Sturm sequences for a spin-1 condensate of 15 atoms

Three boson modes hold 15 atoms with n₊ = n₋, and H = Un₀n₊ + δn₊ + g(a₊†a₋†a₀² + h.c.). Enclose the two lowest levels E₀ and E₁ for
  (a) U = −1, δ = 8, g = 3
  (b) U = 2, δ = −6, g = 1
  (c) U = 3, δ = 8, g = 1
  (d) U = −1, δ = −3, g = 3

Bounds are rounded outwards (lower ones down, upper ones up), and square roots are rounded up. Percentages come from the rounded numbers as printed, and are rounded up.

(a) In the states with n₊ = k, for k = 0 to 7, H is tridiagonal, and the squared element from k to k + 1 is cₖ = g²(k + 1)²(15 − 2k)(14 − 2k). The diagonal is d = (0, −5, −6, −3, 4, 15, 30, 49), and c = (1890, 5616, 8910, 10368, 9450, 6480, 2646). With √c ≤ (43.5, 75, 94.4, 101.9, 97.3, 80.5, 51.5), Gershgorin gives E₀ ≥ −199.3. Gaussian elimination writes H − E as a sum of squares, weighted by the pivots q₀ = d₀ − E and qₖ₊₁ = dₖ₊₁ − E − cₖ/qₖ. By Sylvester's law of inertia, as many are negative as there are levels below E. They are exact fractions, shown rounded:
E | pivots (rounded) | levels below E
−169 | 169.00, 152.82, 126.25, 95.43, 64.35, 37.15, 24.56, 110.26 | 0
−168 | 168.00, 151.75, 124.99, 93.72, 61.37, 29.01, −25.38, 321.25 | 1
−104 | 104.00, 80.83, 28.52, −211.43, 157.04, 58.82, 23.84, 42.01 | 1
−103 | 103.00, 79.65, 26.49, −236.33, 150.87, 55.36, 15.96, −13.83 | 2
So −169 < E₀ < −168 and −104 < E₁ < −103. E₁ − E₀ is 65 to within 1.6%.

(b) The diagonal is d = (0, 20, 32, 36, 32, 20, 0, −28), and c = (210, 624, 990, 1152, 1050, 720, 294). With √c ≤ (14.5, 25, 31.5, 34, 32.5, 26.9, 17.2), Gershgorin gives E₀ ≥ −45.2.
E | pivots (rounded) | levels below E
−40.7 | 40.70, 55.54, 61.46, 60.59, 53.69, 41.14, 23.20, 0.03 | 0
−40.6 | 40.60, 55.43, 61.34, 60.46, 53.55, 40.99, 23.04, −0.16 | 1
−25.4 | 25.40, 37.13, 40.60, 37.01, 26.28, 5.44, −106.97, 0.15 | 1
−25.3 | 25.30, 37.00, 40.43, 36.82, 26.01, 4.93, −120.74, −0.27 | 2
So −40.7 < E₀ < −40.6 and −25.4 < E₁ < −25.3. E₁ − E₀ is 15.3 to within 0.7%.

(c) The diagonal is d = (0, 47, 82, 105, 116, 115, 102, 77), and c = (210, 624, 990, 1152, 1050, 720, 294). With √c ≤ (14.5, 25, 31.5, 34, 32.5, 26.9, 17.2), Gershgorin gives E₀ ≥ −14.5.
E | pivots (rounded) | levels below E
−5 | 5.00, 10.00, 24.60, 69.76, 104.49, 109.95, 100.45, 79.07 | 0
−4 | 4.00, −1.50, 502.00, 107.03, 109.24, 109.39, 99.42, 78.04 | 1
33 | −33.00, 20.36, 18.36, 18.07, 19.25, 27.45, 42.77, 37.13 | 1
34 | −34.00, 19.18, 15.46, 6.96, −83.42, 93.59, 60.31, 38.12 | 2
So −5 < E₀ < −4 and 33 < E₁ < 34. E₁ − E₀ is 38 to within 2.7%.

(d) The diagonal is d = (0, −16, −28, −36, −40, −40, −36, −28), and c = (1890, 5616, 8910, 10368, 9450, 6480, 2646). With √c ≤ (43.5, 75, 94.4, 101.9, 97.3, 80.5, 51.5), Gershgorin gives E₀ ≥ −239.2.
E | pivots (rounded) | levels below E
−208 | 208.00, 182.91, 149.30, 112.32, 75.69, 43.15, 21.84, 58.82 | 0
−207 | 207.00, 181.87, 148.12, 110.85, 73.47, 38.37, 2.11, −1076.64 | 1
−142 | 142.00, 112.69, 64.16, −32.86, 417.50, 79.37, 24.35, 5.34 | 1
−141 | 141.00, 111.60, 62.68, −37.16, 380.00, 76.13, 19.88, −20.07 | 2
So −208 < E₀ < −207 and −142 < E₁ < −141. E₁ − E₀ is 66 to within 1.6%.